Is there a bond in the 6hδ state of NeH¹⁰⁺?

An electron in ℝ³ has H = −½Δ − 10/r_A − 1/r_B in atomic units, with A and B fixed R apart. In ξ = (r_A+r_B)/R and η = (r_B−r_A)/R, the level that becomes 6h in the united atom, 6hδ, has axial angular momentum m = 2, no node in ξ and 3 nodes in η. With its energy E(R), does W = E + 10/R have a well, or dip under its limit at infinite R?

Bounds are rounded outwards (lower ones down, upper ones up), with distances after "good to" rounded up. The percentage and the limit on t come from the printed numbers, and are rounded down.

3dδ, 4fδ, 5gδ and 6hδ never cross, so at large R they end at −50/9 (n = 3 on A), −25/8 (n = 4 on A), −2 (n = 5 on A) and −25/18 (n = 6 on A), 6hδ with parabolic numbers n₁ = 0, n₂ = 3. There W ≈ −25/18 + 9/R − 27/(10R²) − 171/(50R³) (uncertified), which repels at long range through the charges 1 and 9 of the fragments.

With E = −2p²/R², 2r_Ar_B(H−E) is the sum of X = −∂(ξ²−1)∂ + 4/(ξ²−1) + p²(ξ²−1) − 11Rξ on ξ > 1 and Y = −∂(1−η²)∂ + 4/(1−η²) + p²(1−η²) − 9Rη on |η| < 1. X's lowest eigenvalue α and Y's fourth β grow with p and cancel at the level, so 6hδ lies above a trial energy exactly when α + β > 0 there. On Laguerre and Legendre series, X and Y are diagonal plus a sum of squares. Dropping the squares beyond a cut gives exact floors under α and β, and zeroing the coefficients beyond it gives ceilings. At R = 6.3, cuts at N Laguerre and L Legendre terms give:
N | L | W ≥ | W ≤ | above −25/18?
2 | 5 | −2.18 | 0.38 | undecided
2 | 7 | −0.89 | 0.13 | yes
2 | 9 | −0.19 | 0.01 | yes
3 | 11 | −0.03 | −0.01 | yes

By the virial theorem the product RE falls as R grows, with slope −⟨−½Δ⟩. So a floor under E at R keeps W ≥ −25/18 inwards as far as (RE + 10)/(−25/18). From R = 50:
E(50) ≥ −1.41, so RW ≥ 50×(−1.41) + 10 = −60.5, good to 43.6.
E(43.6) ≥ −1.42, so RW ≥ 43.6×(−1.42) + 10 = −51.912, good to 37.4.
E(37.4) ≥ −1.42, so RW ≥ 37.4×(−1.42) + 10 = −43.108, good to 31.1.
E(31.1) ≥ −1.43, so RW ≥ 31.1×(−1.43) + 10 = −34.473, good to 24.9.
E(24.9) ≥ −1.44, so RW ≥ 24.9×(−1.44) + 10 = −25.856, good to 18.7.
E(18.7) ≥ −1.46, so RW ≥ 18.7×(−1.46) + 10 = −17.302, good to 12.5.
E(12.5) ≥ −1.49, so RW ≥ 12.5×(−1.49) + 10 = −8.625, good to 6.3.
E(6.3) ≥ −1.61, so RW ≥ 6.3×(−1.61) + 10 = −0.143, good to 0.2.
E(0.2) ≥ −1.69, so RW ≥ 0.2×(−1.69) + 10 = 9.662, which isn't negative.
These 9 steps (0.2 s) prove W ≥ −25/18 for all R ≤ 50. They exclude neither a well above −25/18 nor one beyond 50. The 9/R alone would allow steps of 9/(25/18) ≈ 6.48; the first is 6.4, and the shortest but the last 6.1.

At R = 6.3, E ≤ −1.606 lies at least 0.217 under −25/18, which is at least 13.6% of the repulsion 10/6.3. Multiplying both charges by t and dividing R by t multiplies E by t² and the repulsion by t³, so 6hδ would dip under its limit for t < 0.136.